Intermediate Hamiltonians for a Molière-type screened nucleus

In the continuum in three dimensions, H = −½∇² + V(r) in atomic units, with V(r) = −50(0.35e^(−r) + 0.55e^(−4r) + 0.1e^(−20r))/r. Bound the lowest level E with ℓ = 0 and with ℓ = 1, by splitting off a solvable Coulomb Hamiltonian H₀ and projecting the rest on N functions. Errors, in brackets, are relative to the binding energy.

Bounds are rounded outwards (lower ones down, upper ones up), and the Sturmians' κ and Z in the safe direction. Errors come from the printed numbers.

Write H = H₀ + W with W > 0. By Cauchy–Schwarz, W ≥ Σ|i⟩(B⁻¹)ᵢⱼ⟨j| for any N functions, where Bᵢⱼ = ⟨i|1/W|j⟩. Bazley takes H₀'s lowest eigenstates, so the levels are bounded below by those of an N×N matrix, but capped at the first level of H₀ that is left out. Ritz's upper bound uses ⟨i|W|j⟩ in place of B⁻¹. Integrals and eigenvalues are enclosed in interval arithmetic, and errors are measured from the middle of a validated node count's interval. The tables give that matrix's lowest eigenvalue, the cap, and the resulting bounds.

For ℓ = 0, −1052.78846 < E < −1052.78845, and the next level is between −168.800 and −168.799. The base potential −50/r leaves W = 5(10 − 3.5e^(−r) − 5.5e^(−4r) − e^(−20r))/r. H₀'s levels begin −1250, −312.5 and −1250/9, and its first two reduced radial functions are r e^(−50r) and (1 − 25r)r e^(−25r). In the first, ⟨1/W⟩ ≈ 0.005095374, whose inverse 196.256 replaces ⟨W⟩ ≈ 197.365. For N = 2, with normalized functions, B ≈ [[0.005095374, −0.0002502868], [−0.0002502868, 0.007024775]] and B⁻¹ ≈ [[196.601, 7.00471], [7.00471, 142.603]].
N | matrix's lowest | cap | lower | Ritz | lower, next level
1 | −1053.744 | −312.5 | −1053.75 (0.091%) | −1052.63 (0.015%) | −313 (85%)
2 | −1053.455 | −1250/9 | −1053.46 (0.064%) | −1052.711 (0.0074%) | −169.9 (0.65%)
3 | −1053.393 | −625/8 | −1053.40 (0.058%) | −1052.724 (0.0061%) | −169.59 (0.47%)
4 | −1053.370 | −50 | −1053.37 (0.055%) | −1052.729 (0.0056%) | −169.49 (0.41%)
6 | −1053.352 | −1250/49 | −1053.36 (0.054%) | −1052.732 (0.0054%) | −169.42 (0.37%)

Bound Coulomb states are not complete, but the Sturmians Sₙ, which are r e^(−κr) times Laguerre polynomials orthonormal in the weight 1/r, are. With a base −Z/r, they make H₀ + ½κ² diagonal, with entries κ(n + 1) − Z for n = 0, 1, …. Projecting W on Sₙ/r then proves E ≥ −½κ² if that diagonal plus B⁻¹ is positive, and no omitted entry is negative. Any Z ≥ 50 keeps W positive, and Z is taken about as large as the omitted entries allow. The Ritz column uses its own κ, at which −½κ² is its result. For N = 1, κ = 45.8915 and Z = 91 give the entries −45.1085 and 0.783, and B⁻¹ ≈ 45.10850094 lifts the first to 9.4×10⁻⁷. For N = 2, κ = 45.886616 and Z = 137 give the entries −91.113384, −45.226768 and 0.659848. Then B ≈ [[0.01096728667, 0.0003042449724], [0.0003042449724, 0.01061090755]], and the sum [[0.1394555, −2.616479], [−2.616479, 49.09090]] has determinant 0.000034.
N | κ | Z | lower | Sturmian Ritz | time
1 | 45.8915 | 91 | −1053.02 (0.022%) | −1045.6 (0.68%) | 80 ms
2 | 45.886616 | 137 | −1052.7908 (0.00022%) | −1052.67 (0.011%) | 0.2 s
From below, one Sturmian beats the best result with six bound states.

For ℓ = 1, −160.449991 < E < −160.449990, and the next level is between −33.936 and −33.935. With the base −50/r, H₀'s levels begin −312.5, −1250/9 and −625/8, and its first two reduced radial functions are r²e^(−25r) and (1 − 25r/3)r²e^(−50r/3). In the first, ⟨1/W⟩ ≈ 0.00661486, whose inverse 151.175 replaces ⟨W⟩ ≈ 153.973. For N = 2, with normalized functions, B ≈ [[0.00661486, −0.000708646], [−0.000708646, 0.00948898]] and B⁻¹ ≈ [[152.394, 11.3809], [11.3809, 106.235]].
N | matrix's lowest | cap | lower | Ritz | lower, next level
1 | −161.325 | −1250/9 | −161.33 (0.55%) | −158.5 (1.2%) | −139 (310%)
2 | −161.114 | −625/8 | −161.12 (0.42%) | −159.95 (0.31%) | −78.2 (130%)
3 | −161.0203 | −50 | −161.03 (0.36%) | −160.12 (0.21%) | −50.0 (47%)
4 | −160.978 | −625/18 | −160.98 (0.33%) | −160.18 (0.17%) | −34.73 (2.3%)
6 | −160.942 | −625/32 | −160.95 (0.31%) | −160.22 (0.14%) | −34.15 (0.63%)

With Sturmians, the entries are κ(n + 2) − Z. For N = 1, κ = 18.05 and Z = 54.1 give the entries −18 and 0.05, and B⁻¹ ≈ 18.0080 lifts the first to 0.0080. For N = 2, κ = 17.9235 and Z = 71 give the entries −35.153, −17.2295 and 0.694. Then B ≈ [[0.027993085, 0.0037956855], [0.0037956855, 0.026301396]], and the sum [[1.28310, −5.25827], [−5.25827, 21.5501]] has determinant 0.0015.
N | κ | Z | lower | Sturmian Ritz | time
1 | 18.05 | 54.1 | −163.0 (1.6%) | −144 (10%) | 80 ms
2 | 17.9235 | 71 | −160.63 (0.11%) | −158.5 (1.2%) | 0.2 s
3 | 17.91456 | 89 | −160.466 (0.010%) | −160.20 (0.16%) | 0.3 s
4 | 17.91379 | 107 | −160.4520 (0.0013%) | −160.416 (0.021%) | 0.5 s
6 | 17.913684 | 143 | −160.450038 (0.000030%) | −160.4489 (0.00068%) | 0.8 s
From below, two Sturmians beat the best result with six bound states.